Band bottom of a rhombohedral array of antidots with space group R32

A particle in the infinite continuum has H = −∇²/(4π²) + V. The cell is spanned by two unit vectors 120° apart and a perpendicular one of length 3, with extra translations (2/3, 1/3, 1/3) and (1/3, 2/3, 2/3). With centres in fractional coordinates, V = 0.5 in balls of radius 0.2 centred at (0, 19/60, 0), (1/60, 0.35, 2/3) and (19/60, 0, 0); and V = 0 elsewhere. Bound its least energy E₀.

Bounds are rounded outwards (lower ones down, upper ones up), and each term in a sum's upper bound is rounded up. Percentage widths come from the printed numbers.

The balls fill f = 9×(4π/3)×0.2³/(3×√3/2) ≈ 0.1160832 of the cell. So ⟨V⟩ ≈ 0.0580416, its variance is σ² ≈ 0.02565, and 0 ≤ E₀ ≤ 0.05805. Wave vectors are listed in the reciprocal basis, so exp(2πi G·r) is periodic for integers G = (h, j, l) with j + l − h divisible by 3, and |G|² = (4/3)[h² + hj + j² + (1/12)l²]. The ground state is periodic, and every wave but the constant has kinetic energy t = |G|² ≥ 1. Temple's bound is ⟨V⟩ − σ²/(1 − ⟨V⟩) ≥ 0.0308. Capping all those t at 1 lowers H to 1 + V minus the projector on the constant. So E is a lower bound if 1 + V − E is positive, with harmonic mean at least 1. At E = 0.03974 that mean is 1/(0.1160832/1.46026 + 0.8839168/0.96026) ≈ 1.000008.

The Fourier coefficients are V(G) = V f F S, where F = 3(sin x − x cos x)/x³ at x = 2π|G| × radius, and S is the mean of exp(−2πi G·r) over the centres. Let w sum |V(G)|² over a set of equivalent G, so that by Parseval the w total σ². Off the constant, H ≥ t, so by the Schur complement any E below 1 with Σ w/(t − E) ≤ ⟨V⟩ − E is a lower bound. Try E = 0.04846, with F and w calculated from unrounded values:

G | count | t | x | F | S | w | w/(t − 0.04846) ≤
(0, 0, 3) | 2 | 1 | 1.26 | 0.851 | 1 | 0.004876 | 0.005125
(1, 0, 1) | 6 | 13/9 | 1.51 | 0.790 | 0.062 | 4.87×10⁻⁵ | 0.000035
(0, 1, 2) | 6 | 16/9 | 1.68 | 0.746 | 0.062 | 4.35×10⁻⁵ | 0.000026
(1, 0, 4) | 6 | 28/9 | 2.22 | 0.587 | 0.062 | 2.70×10⁻⁵ | 0.000009
(1, 1, 0) | 6 | 4 | 2.51 | 0.495 | −0.494 − 0.857i | 0.004851 | 0.001228
(0, 0, 6) | 2 | 4 | 2.51 | 0.495 | 1 | 0.001653 | 0.000419
(0, 1, 5) | 6 | 37/9 | 2.55 | 0.484 | 0.062 | 1.83×10⁻⁵ | 0.000005
(1, 1, 3) | 12 | 5 | 2.81 | 0.403 | −0.494 − 0.857i | 0.006432 | 0.001299

The remaining 0.007701, or 30% of σ², has t ≥ 49/9 and adds at most 0.001428. The total, 0.009574, is under ⟨V⟩ − E ≥ 0.009581, so E₀ ≥ 0.04846, which beats 0.03974.

Now keep all waves below t = Λ, and write [g] for a function's matrix in them. Schur's bound subtracts ([V²] − [V]²)/(Λ − E) from [V]. Capping the kinetic energy at Λ replaces [V] by [1/(Λ + V − E)]⁻¹ − Λ + E, since a positive g is at least [1/g]⁻¹. Either way, E is a lower bound if t plus that matrix has no eigenvalue below E.

waves | Λ | Ritz (upper) | Schur | capped | width/(⟨V⟩ − E₀) | time
1 | 1 | 0.059 | 0.031 | 0.039 | 272% | 4 ms
15 | 28/9 | 0.0533 | 0.0475 | 0.0481 | 71% | 6 ms
53 | 52/9 | 0.0510 | 0.0498 | 0.0498 | 16% | 15 ms
139 | 12 | 0.05079 | 0.05035 | 0.05037 | 5.7% | 74 ms
405 | 208/9 | 0.05072 | 0.05055 | 0.05055 | 2.3% | 1.1 s
1009 | 385/9 | 0.050690 | 0.050619 | 0.050619 | 0.97% | 10 s

So 0.050619 ≤ E₀ ≤ 0.050690. The table's percentages take ⟨V⟩ − E₀ as 0.0073516. From 139 waves on, the width falls about as Λ^−1.4. The Ritz state has kinetic energy 0.0066, and 8.8% of its weight in the balls, which fill 12%.

Second-order perturbation theory has Σw/t ≈ 0.004876 + 0.000034 + 0.000024 + 0.000009 + 0.001213 + 0.000413 + 0.000004 + 0.001286, plus at most 0.001415. Its energy, in [0.04876, 0.05019], is provably too low.

At other strengths:

V scaled by | ⟨V⟩ | capped, one wave | E₀ from 405 waves
−1 | −0.05804 | −0.09720 | [−0.06737, −0.06712]
0.25 | 0.01451 | 0.01304 | [0.014002, 0.014015]
1 | 0.05804 | 0.03974 | [0.05055, 0.05072]
4 | 0.23217 | 0.07949 | [0.1428, 0.1444]